Two-sided bounds on the π ionization energies of 4-borylaniline

4-Borylaniline, C₆H₈BN, is the planar ring C(NH₂)–CH–CH–C(BH₂)–CH–CH, numbered 1 to 6 in that order, with N7 on C1 and B8 on C4. The ring atoms lie on a circle in the yz plane, with z pointing from its centre to C1 and numbers increasing from +z towards +y, and outside bonds are radial (120° angles within substituents). Its bonds, and their symmetric copies, are C1–C2 = 1.42, C2–C3 = 1.39, C3–C4 = 1.42, C1–N7 = 1.37, C4–B8 = 1.53, N–H = 1.01, C–H = 1.09 and B–H = 1.19 Å. Ĥ is the Coulomb Hamiltonian of 8 π electrons (48 more are frozen) in 8 orbitals: π₁² π₂² π₃² π₄² of Hartree–Fock (RHF) in cc-pVDZ, and the 4 virtual π combinations closest to the STO-3G space. Its rounded integrals define a finite-basis problem, not the continuum one. Energies are in eV, with totals counted from E(RHF) = −311.017 Eh. The Fock levels are π₁ −14.65 (36% on N7), π₂ −12.11 (36% on N7), π₃ −9.27 (27% each on C2 and C6), π₄ −7.89 (29% on C4), π₅ 4.70 (45% on B8), π₆ 6.69 (27% each on C3 and C5), π₇ 8.95 (38% on B8) and π₈ 13.19 (24% on C4). Percentages are uncertified weights of orbitals on atoms and, below, of vectors in excitations i → a of the RHF determinant (only the largest are listed).

ψ is the lowest of 924 ¹A₁ states (in C₂v). Bound the vertical ionization energies I₁ ≤ I₂ ≤ …, counted within each symmetry, to ²B₁ and ²A₂ states of C₆H₈BN⁺ in the same orbitals, with trial spaces of up to n + 1 holes and n particles (1h, 2h1p, …) and sharp floors under higher levels. Bounds are rounded outwards. Widths are taken from the printed bounds; other table entries, intermediate steps and diagnostics use unrounded values.

As exceptions, the intervals for I + ε and comparisons between bounds come from the printed numbers. In the tables, the Ritz value θ₁ is an upper bound, and so is rounded up.

A converged Temple bound fixes ψ's energy at −1.6564. Counted from there, Ritz values θ_j are upper bounds on I_j. Let W be the Gram matrix of their residuals, with W₁₁ = σ₁². Let β_m be level m + 1, rounded down after an untimed diagonalization and proved by a Cholesky factorization, so that I_(m+1) ≥ β_m. If θ_m < β_m, the eigenvalues of the m×m matrix θ_j δ_jk − W_jk/√((β_m − θ_j)(β_m − θ_k)) are lower bounds on I₁ to I_m (Lehmann; Temple for m = 1).

²B₁ has 1204 states, beginning with 88% π₄ hole, 73% π₂ hole, 63% π₁ hole and 49% π₄² → π₅, and β₁ = 10.88, β₂ = 12.90 and β₃ = 13.96. The bare π₄ hole has θ = 7.885 + 1.656, and 32% of its variance is from 2h1p terms; its largest part is 12% π₃² π₄ → π₆². At 3h2p, θ₁ = 7.636, θ₂ = 11.071, W₁₁ = 4.021, W₂₂ = 5.870 and |W₁₂| = 0.7107. Temple gives I₁ ≥ 7.636 − 4.021/(10.88 − 7.636) ≈ 6.39. For m = 2 the diagonal is 7.636 − 4.021/5.264 = 6.87 and 11.071 − 5.870/1.829 = 7.86, and the coupling 0.7107/√(5.264×1.829) = 0.229, so I₁ ≥ 6.82 and I₂ ≥ 7.91.
space | size | ms | θ₁ | σ₁ | I₁ ≥ (m = 1) | I₁ ≥ (m = 2) | I₁ ≥ (m = 3) | I₂ without β₁ | I₃ without β₂
1h | 3 | 7 | 9.55 | 6.21 | −19.26 | – | – | ≤ 13.78 | ≤ 16.31
2h1p | 39 | 7 | 8.74 | 5.26 | −4.19 | −33.18 | – | [2.10, 12.27] | ≤ 14.44
3h2p | 215 | 9 | 7.64 | 2.01 | 6.39 | 6.82 | 3.29 | [7.91, 11.08] | [9.13, 13.19]
4h3p | 602 | 43 | 7.56 | 1.22 | 7.10 | 7.27 | 7.31 | [10.19, 10.93] | [10.99, 12.96]
5h4p | 989 | 170 | 7.527 | 0.271 | 7.504 | 7.512 | 7.514 | [10.844, 10.883] | [12.71, 12.91]
6h5p | 1165 | 270 | 7.5252 | 0.114 | 7.5212 | 7.5227 | 7.5231 | [10.8751, 10.8805] | [12.879, 12.903]
At 6h5p, m = 3 is 1.9 times as tight as Temple. At 3h2p, m = 3 is 3.5 times looser than Temple.

²A₂ has 1148 states, beginning with 87% π₃ hole, 35% π₄² → π₆, 33% π₃ π₄ → π₅ and 20% π₃² → π₆, and β₁ = 14.45, β₂ = 15.52 and β₃ = 16.05. The bare π₃ hole has θ = 9.275 + 1.656, and 32% of its variance is from 2h1p terms; its largest part is 5.5% π₂ π₃ → π₅. At 2h1p, Temple gives I₁ ≥ 10.011 − 4.893²/(14.45 − 10.011) ≈ 4.61.
space | size | ms | θ₁ | σ₁ | I₁ ≥ (m = 1) | I₁ ≥ (m = 2) | I₁ ≥ (m = 3)
1h | 1 | 2 | 10.94 | 5.87 | 1.14 | – | –
2h1p | 29 | 5 | 10.02 | 4.89 | 4.61 | – | –
3h2p | 197 | 10 | 9.10 | 1.81 | 8.48 | −14.17 | –
4h3p | 574 | 38 | 9.02 | 0.950 | 8.85 | 8.85 | 8.87
5h4p | 951 | 140 | 8.9984 | 0.178 | 8.9925 | 8.9933 | 8.9937
6h5p | 1119 | 230 | 8.9979 | 0.0507 | 8.9974 | 8.9974 | 8.9975
At 5h4p, m = 3 is 1.3 times as tight as Temple. At 3h2p, m = 2 is 38 times looser than Temple.

The best bounds, including those from β, compare with Koopmans' theorem (ε is the Fock level, as rounded) as follows, for the distinct tabulated levels enclosed to within 2 eV:
state | largest part | I | width/I | Koopmans' −ε | I + ε
1 ²B₁ | 88% π₄ hole | [7.5231, 7.5252] | 0.028% | 7.89 | [−0.3669, −0.3648]
1 ²A₂ | 87% π₃ hole | [8.9975, 8.9979] | 0.0044% | 9.27 | [−0.2725, −0.2721]
2 ²B₁ | 73% π₂ hole | [10.88, 10.8805] | 0.0046% | 12.11 | [−1.2300, −1.2295]
3 ²B₁ | 63% π₁ hole | [12.90, 12.903] | 0.023% | 14.65 | [−1.750, −1.747]